Three-index conditions on a few orbitals: singlet dichlorocarbene (CCl₂), (14e, 10o)

The model geometry, chosen for the singlet, is C2v, with these bond lengths in Å: each C–Cl 1.72. Angle: Cl1–C–Cl2 109°. H is the Coulomb Hamiltonian of 14 electrons in the 10 natural orbitals of a ¹A₁ CASSCF/cc-pVDZ solution, with 13 inner orbitals (6 a₁, 1 a₂, 1 b₁, 5 b₂) kept full. This finite model is defined by its integrals in double precision, and its lower bounds say nothing about the continuum.

Orbitals (C2v labels; main atomic weights):
1 (a₁): nonbonding; Cl 3p 96%
2 (b₂): nonbonding; Cl 3p 99%
3 (a₂): nonbonding π; Cl 3p 100%
4 (b₁): π(C–Cl); Cl 3p 81%, C 2p 19%
5 (a₁): σ(C–Cl); Cl 3p 51%, C 2s 39%
6 (b₂): σ(C–Cl); Cl 3p 65%, C 2p 33%
7 (a₁): on C; C 2p 51%, C 2s 37%
8 (b₁): π*(C–Cl); C 2p 80%, Cl 3p 19%
9 (a₁): σ*(C–Cl); Cl 3p 38%, C 2p 35%
10 (b₂): σ*(C–Cl); C 2p 57%, Cl 3p 32%

The determinant Φ with occupations |2222222000⟩ lies at −956.7602 hartree. E is H's lowest singlet eigenvalue, in millihartree (mEh) from there, and −E will be called the correlation energy. On which orbitals must T1 and T2′ be imposed to mend the DQG lower bound?

Energy bounds are rounded outwards (lower ones down, upper ones up). The gaps and percentages that follow come from the printed numbers.

⟨H⟩ is linear in the one- and two-electron density matrices (the moments), so its minimum under conditions that every state obeys is a lower bound, here certified in interval arithmetic. The minimizing moments are called the optimum. With annihilators a, occupations n = a†a and their total N, ⟨B†B⟩ ≥ 0 for any linear combination B of monomials aa (D), a†a† (Q) or a†a (G). For aaa (T1) or a†aa (T2), the three-electron terms cancel in ⟨B†B + BB†⟩ ≥ 0. T2′ is ⟨B†B + CC†⟩ ≥ 0, where C is of type a†aa and B adds single annihilators to it. The moments are spin-invariant, and obey the sum rules ⟨X(N − 14)⟩ = ⟨XS_z⟩ = 0 for X = 1 or a†a.

Full CI (1,294 ¹A₁ functions) gives a state Ψ with the leading weights |2222222000⟩ 0.923, |2222220200⟩ 0.021, |2221212101⟩ 0.0061, |2222112011⟩ 0.0049, |2222211011⟩ 0.0037, |2212212110⟩ 0.0037 and occupations 1.998, 1.998, 1.989, 1.980, 1.975, 1.968, 1.934, 0.082, 0.040, 0.037. Ψ proves E ≤ −85.340 and is numerically exact, so a lower bound's gap to that is its own slack. DQG gives E ≥ −94.69 in 0.4 s, a gap of 9.35 mEh, or 11% of the correlation energy.

Restricted to k orbitals, T1 and T2′ are matrices with one row for each operator, or k(2k² − k + 1) spin-adapted rows. The DQG optimum, with (uncertified) occupations 1.997, 1.997, 1.986, 1.975, 1.970, 1.964, 1.913, 0.112, 0.044, 0.042, violates them by over 10⁻⁵ on 2 of the 45 pairs, 17 of the 120 triples and 61 of the 210 quadruples of orbitals. An eigenvalue is the least value of a condition's mean square over B with coefficients of norm 1. Each line below adds the conditions on one of the most violated sets to DQG, or on all sets of a size at once, as separate matrices.
orbitals | rows | lowest eigenvalue | E ≥ | DQG gap closed
{5,7} | 14 | −0.0015 | −94.53 | 1.7%
{5,8} | 14 | −0.00014 | −94.69 | 0%
{5,7,9} | 48 | −0.0037 | −94.03 | 7.1%
{5,7,8} | 48 | −0.0036 | −94.45 | 2.6%
{5,6,7} | 48 | −0.0016 | −94.48 | 2.2%
{5,7,8,9} | 116 | −0.0052 | −93.82 | 9.3%
{6,7,9,10} | 116 | −0.0046 | −94.24 | 4.8%
{5,6,7,9} | 116 | −0.0040 | −93.86 | 8.9%
{1,5,7,9} | 116 | −0.0040 | −93.92 | 8.2%
all pairs | 630 | – | −94.53 | 1.7%
all triples | 5760 | – | −94.00 | 7.4%

Now grow the best of those quadruples, 5 [σ(C–Cl)], 7 [on C], 8 [π*(C–Cl)] and 9 [σ*(C–Cl)], by adding each time the orbital that exposes the lowest eigenvalue. The DQG optimum violates T1 on the set. Take B₁ = a₈↑a₇↑a₅↓, B₂ = a₉↑a₈↑a₇↓, B₃ = a₉↑a₈↑a₅↓ and B₄ = a₉↑a₈↓a₅↑, with {B₁†, B₄} = 0 (braces are anticommutators).
rounded mean of | Ψ | DQG
{B₁†, B₁} = n₅↓n₇↑n₈↑ + (1−n₅↓)(1−n₇↑)(1−n₈↑) = 1 − n₅↓ − n₇↑ − n₈↑ + n₅↓n₇↑ + n₅↓n₈↑ + n₇↑n₈↑ | 0.01460 | 0.01563
{B₂†, B₂} = n₇↓n₈↑n₉↑ + (1−n₇↓)(1−n₈↑)(1−n₉↑) | 0.00838 | 0.01025
{B₃†, B₃} = n₅↓n₈↑n₉↑ + (1−n₅↓)(1−n₈↑)(1−n₉↑) | 0.00626 | 0.00179
{B₄†, B₄} = n₅↑n₈↓n₉↑ + (1−n₅↑)(1−n₈↓)(1−n₉↑) | 0.00414 | 0.00173
{B₁†, B₂} = −[n₈↑ + (1−n₈↑)]a†₅↓a†₇↑a₉↑a₇↓ = −a†₅↓a†₇↑a₉↑a₇↓ | 0.00044 | 0.00160
{B₁†, B₃} = −[n₅↓n₈↑ − (1−n₅↓)(1−n₈↑)]a†₇↑a₉↑ = (1 − n₅↓ − n₈↑)a†₇↑a₉↑ | 0.00064 | 0.00284
{B₂†, B₃} = [n₈↑n₉↑ − (1−n₈↑)(1−n₉↑)]a†₇↓a₅↓ = −(1 − n₈↑ − n₉↑)a†₇↓a₅↓ | −0.00200 | −0.00324
{B₂†, B₄} = [n₉↑ + (1−n₉↑)]a†₇↓a†₈↑a₈↓a₅↑ = a†₇↓a†₈↑a₈↓a₅↑ | −0.00032 | 0.00007
{B₃†, B₄} = [n₉↑ + (1−n₉↑)]a†₅↓a†₈↑a₈↓a₅↑ = a†₅↓a†₈↑a₈↓a₅↑ | 0.00042 | 0.00117
For B = B₁ − B₂ − 3B₃ + 2B₄, the last column gives ⟨B†B + BB†⟩ = 0.01563 + 0.01025 + 9×0.00179 + 4×0.00173 − 2×0.00160 − 6×0.00284 − 6×0.00324 − 4×0.00007 − 12×0.00117 = −0.00509, against 0.07540 in Ψ.
The DQG optimum violates T2′ on the set. Take B₁ = a†₅↓a₈↓a₇↑ and B₂ = a†₅↓a₈↓a₅↑.
rounded mean of | Ψ | DQG
{B₁†, B₁} = (1−n₅↓)n₇↑n₈↓ + n₅↓(1−n₇↑)(1−n₈↓) = n₅↓ − n₅↓n₇↑ − n₅↓n₈↓ + n₇↑n₈↓ | 0.0089 | 0.0103
{B₂†, B₂} = n₅↑(1−n₅↓)n₈↓ + (1−n₅↑)n₅↓(1−n₈↓) | 0.0072 | 0.0014
{B₁†, B₂} = [(1−n₅↓)n₈↓ − n₅↓(1−n₈↓)]a†₇↑a₅↑ = −(n₅↓ − n₈↓)a†₇↑a₅↑ | −0.0050 | −0.0067
In the last column the cross term's size exceeds the Cauchy–Schwarz limit √(0.0103×0.0014) = 0.0038. For B = B₁ + 2B₂, ⟨B†B + BB†⟩ = 0.0103 + 4×0.0014 − 4×0.0067 = −0.0109, against 0.0177 in Ψ. With 116 rows on {5,7,8,9} (0.4 s), E ≥ −93.82: 9.3% of the DQG gap is closed.

Adding orbital 1, 2, 3, 4, 6 or 10 would expose an eigenvalue of −0.00079, −0.00052, −0.00083, −0.0035, −0.0038 or −0.0025, so 6 [σ(C–Cl)] is next. The previous optimum violates T1 on the enlarged set. Take B₁ = a₉↑a₇↑a₆↑ and B₂ = a₉↑a₆↑a₅↑.
rounded mean of | Ψ | optimum
{B₁†, B₁} = n₆↑n₇↑n₉↑ + (1−n₆↑)(1−n₇↑)(1−n₉↑) = 1 − n₆↑ − n₇↑ − n₉↑ + n₆↑n₇↑ + n₆↑n₉↑ + n₇↑n₉↑ | 0.0089 | 0.0092
{B₂†, B₂} = n₅↑n₆↑n₉↑ + (1−n₅↑)(1−n₆↑)(1−n₉↑) | 0.0059 | 0.0039
{B₁†, B₂} = −[n₆↑n₉↑ − (1−n₆↑)(1−n₉↑)]a†₇↑a₅↑ = (1 − n₆↑ − n₉↑)a†₇↑a₅↑ | −0.0058 | −0.0080
In the last column the cross term's size exceeds the Cauchy–Schwarz limit √(0.0092×0.0039) = 0.0060. For B = B₁ + B₂, ⟨B†B + BB†⟩ = 0.0092 + 0.0039 − 2×0.0080 = −0.0029, against 0.0032 in Ψ.
The previous optimum violates T2′ on the enlarged set. Take B₁ = a†₈↑a₇↑a₆↑, B₂ = a†₇↓a₈↓a₆↑, B₃ = a†₆↓a₈↓a₅↑ and B₄ = a†₆↓a₈↓a₇↑, with {B₁†, B₃} = 0.
rounded mean of | Ψ | optimum
{B₁†, B₁} = n₆↑n₇↑(1−n₈↑) + (1−n₆↑)(1−n₇↑)n₈↑ = n₈↑ + n₆↑n₇↑ − n₆↑n₈↑ − n₇↑n₈↑ | 0.9385 | 0.9277
{B₂†, B₂} = n₆↑(1−n₇↓)n₈↓ + (1−n₆↑)n₇↓(1−n₈↓) | 0.0350 | 0.0401
{B₃†, B₃} = n₅↑(1−n₆↓)n₈↓ + (1−n₅↑)n₆↓(1−n₈↓) | 0.0087 | 0.0082
{B₄†, B₄} = (1−n₆↓)n₇↑n₈↓ + n₆↓(1−n₇↑)(1−n₈↓) | 0.0088 | 0.0049
{B₁†, B₂} = [n₆↑ + (1−n₆↑)]a†₇↑a†₇↓a₈↓a₈↑ = a†₇↑a†₇↓a₈↓a₈↑ | −0.1420 | −0.1635
{B₁†, B₄} = −[n₇↑ + (1−n₇↑)]a†₆↑a†₆↓a₈↓a₈↑ = −a†₆↑a†₆↓a₈↓a₈↑ | 0.0048 | −0.0021
{B₂†, B₃} = −[n₈↓ + (1−n₈↓)]a†₆↑a†₆↓a₇↓a₅↑ = −a†₆↑a†₆↓a₇↓a₅↑ | 0.0007 | −0.0007
{B₂†, B₄} = −[n₈↓ + (1−n₈↓)]a†₆↑a†₆↓a₇↓a₇↑ = −a†₆↑a†₆↓a₇↓a₇↑ | −0.0049 | −0.0051
{B₃†, B₄} = [(1−n₆↓)n₈↓ − n₆↓(1−n₈↓)]a†₅↑a₇↑ = −(n₆↓ − n₈↓)a†₅↑a₇↑ | −0.0032 | −0.0057
For B = B₁ + 5B₂ + 6B₃ + 10B₄, the last column gives ⟨B†B + BB†⟩ = 0.9277 + 25×0.0401 + 36×0.0082 + 100×0.0049 − 10×0.1635 − 20×0.0021 − 60×0.0007 − 100×0.0051 − 120×0.0057 = −0.1976, against 0.8507 in Ψ. With 230 rows on {5,6,7,8,9} (0.4 s), E ≥ −93.58: 12% of the DQG gap is closed.

Adding orbital 1, 2, 3, 4 or 10 would expose an eigenvalue of −0.0013, −0.00072, −0.0025, −0.0034 or −0.0074, so 10 [σ*(C–Cl)] is next. The previous optimum violates T1 on the enlarged set. Take B₁ = a₁₀↑a₇↑a₅↑ and B₂ = a₉↑a₆↑a₅↑.
rounded mean of | Ψ | optimum
{B₁†, B₁} = n₅↑n₇↑n₁₀↑ + (1−n₅↑)(1−n₇↑)(1−n₁₀↑) = 1 − n₅↑ − n₇↑ − n₁₀↑ + n₅↑n₇↑ + n₅↑n₁₀↑ + n₇↑n₁₀↑ | 0.0112 | 0.0095
{B₂†, B₂} = n₅↑n₆↑n₉↑ + (1−n₅↑)(1−n₆↑)(1−n₉↑) | 0.0059 | 0.0046
{B₁†, B₂} = [n₅↑ + (1−n₅↑)]a†₇↑a†₁₀↑a₉↑a₆↑ = a†₇↑a†₁₀↑a₉↑a₆↑ | 0.0068 | 0.0076
In the last column the cross term's size exceeds the Cauchy–Schwarz limit √(0.0095×0.0046) = 0.0066. For B = 2B₁ − 3B₂, ⟨B†B + BB†⟩ = 4×0.0095 + 9×0.0046 − 12×0.0076 = −0.0118, against 0.0163 in Ψ.
The previous optimum violates T2′ on the enlarged set. Take B₁ = a†₁₀↓a₉↑a₆↑, B₂ = a†₁₀↓a₁₀↑a₅↑ and B₃ = a†₁₀↓a₁₀↑a₇↑.
rounded mean of | Ψ | optimum
{B₁†, B₁} = n₆↑n₉↑(1−n₁₀↓) + (1−n₆↑)(1−n₉↑)n₁₀↓ = n₁₀↓ + n₆↑n₉↑ − n₆↑n₁₀↓ − n₉↑n₁₀↓ | 0.0145 | 0.0149
{B₂†, B₂} = n₅↑n₁₀↑(1−n₁₀↓) + (1−n₅↑)(1−n₁₀↑)n₁₀↓ | 0.0108 | 0.0083
{B₃†, B₃} = n₇↑n₁₀↑(1−n₁₀↓) + (1−n₇↑)(1−n₁₀↑)n₁₀↓ | 0.0095 | 0.0074
{B₁†, B₂} = [(1−n₁₀↓) + n₁₀↓]a†₆↑a†₉↑a₁₀↑a₅↑ = a†₆↑a†₉↑a₁₀↑a₅↑ | −0.0083 | −0.0091
{B₁†, B₃} = [(1−n₁₀↓) + n₁₀↓]a†₆↑a†₉↑a₁₀↑a₇↑ = a†₆↑a†₉↑a₁₀↑a₇↑ | 0.0068 | 0.0076
{B₂†, B₃} = [n₁₀↑(1−n₁₀↓) − (1−n₁₀↑)n₁₀↓]a†₅↑a₇↑ = (n₁₀↑ − n₁₀↓)a†₅↑a₇↑ | 0.0002 | 0.0005
For B = B₁ + B₂ − B₃, the last column gives ⟨B†B + BB†⟩ = 0.0149 + 0.0083 + 0.0074 − 2×0.0091 − 2×0.0076 − 2×0.0005 = −0.0038, against 0.0042 in Ψ. With 402 rows on {5,6,7,8,9,10} (0.6 s), E ≥ −91.45: 35% of the DQG gap is closed.

Adding orbital 1, 2, 3 or 4 would expose an eigenvalue of −0.0018, −0.0018, −0.0019 or −0.0031, so 4 [π(C–Cl)] is next. With 644 rows on {4,5,6,7,8,9,10} (0.9 s), E ≥ −90.32: 47% of the DQG gap is closed.

Adding orbital 1, 2 or 3 would expose an eigenvalue of −0.0021, −0.0016 or −0.0026, so 3 [nonbonding π] is next. With 968 rows on {3,4,5,6,7,8,9,10} (1.8 s), E ≥ −89.01: 61% of the DQG gap is closed.

Adding orbital 1 or 2 would expose an eigenvalue of −0.0023 or −0.0021, so 1 [nonbonding] is next. With 1,386 rows on {1,3,4,5,6,7,8,9,10} (4.4 s), E ≥ −87.70: 75% of the DQG gap is closed.

Orbital 2 [nonbonding] comes last. With 1,910 rows on {1,2,3,4,5,6,7,8,9,10} (8.5 s), E ≥ −85.794: 95% of the DQG gap is closed, and 0.454 mEh (0.53% of the correlation energy) is left.

Leaving one orbital out loses part of the full gain, from DQG to T1 and T2′ on all orbitals:
orbital | occupation in Ψ | E ≥ | share of the full gain lost
1 [nonbonding] | 1.998 | −88.02 | 25%
2 [nonbonding] | 1.998 | −87.70 | 21%
3 [nonbonding π] | 1.989 | −88.39 | 29%
4 [π(C–Cl)] | 1.980 | −89.27 | 39%
5 [σ(C–Cl)] | 1.975 | −92.86 | 79%
6 [σ(C–Cl)] | 1.968 | −91.18 | 61%
7 [on C] | 1.934 | −92.09 | 71%
8 [π*(C–Cl)] | 0.082 | −89.72 | 44%
9 [σ*(C–Cl)] | 0.040 | −91.65 | 66%
10 [σ*(C–Cl)] | 0.037 | −91.75 | 67%

So 8 of the 10 orbitals, with 51% of the rows, bring 64% of what all 10 gain.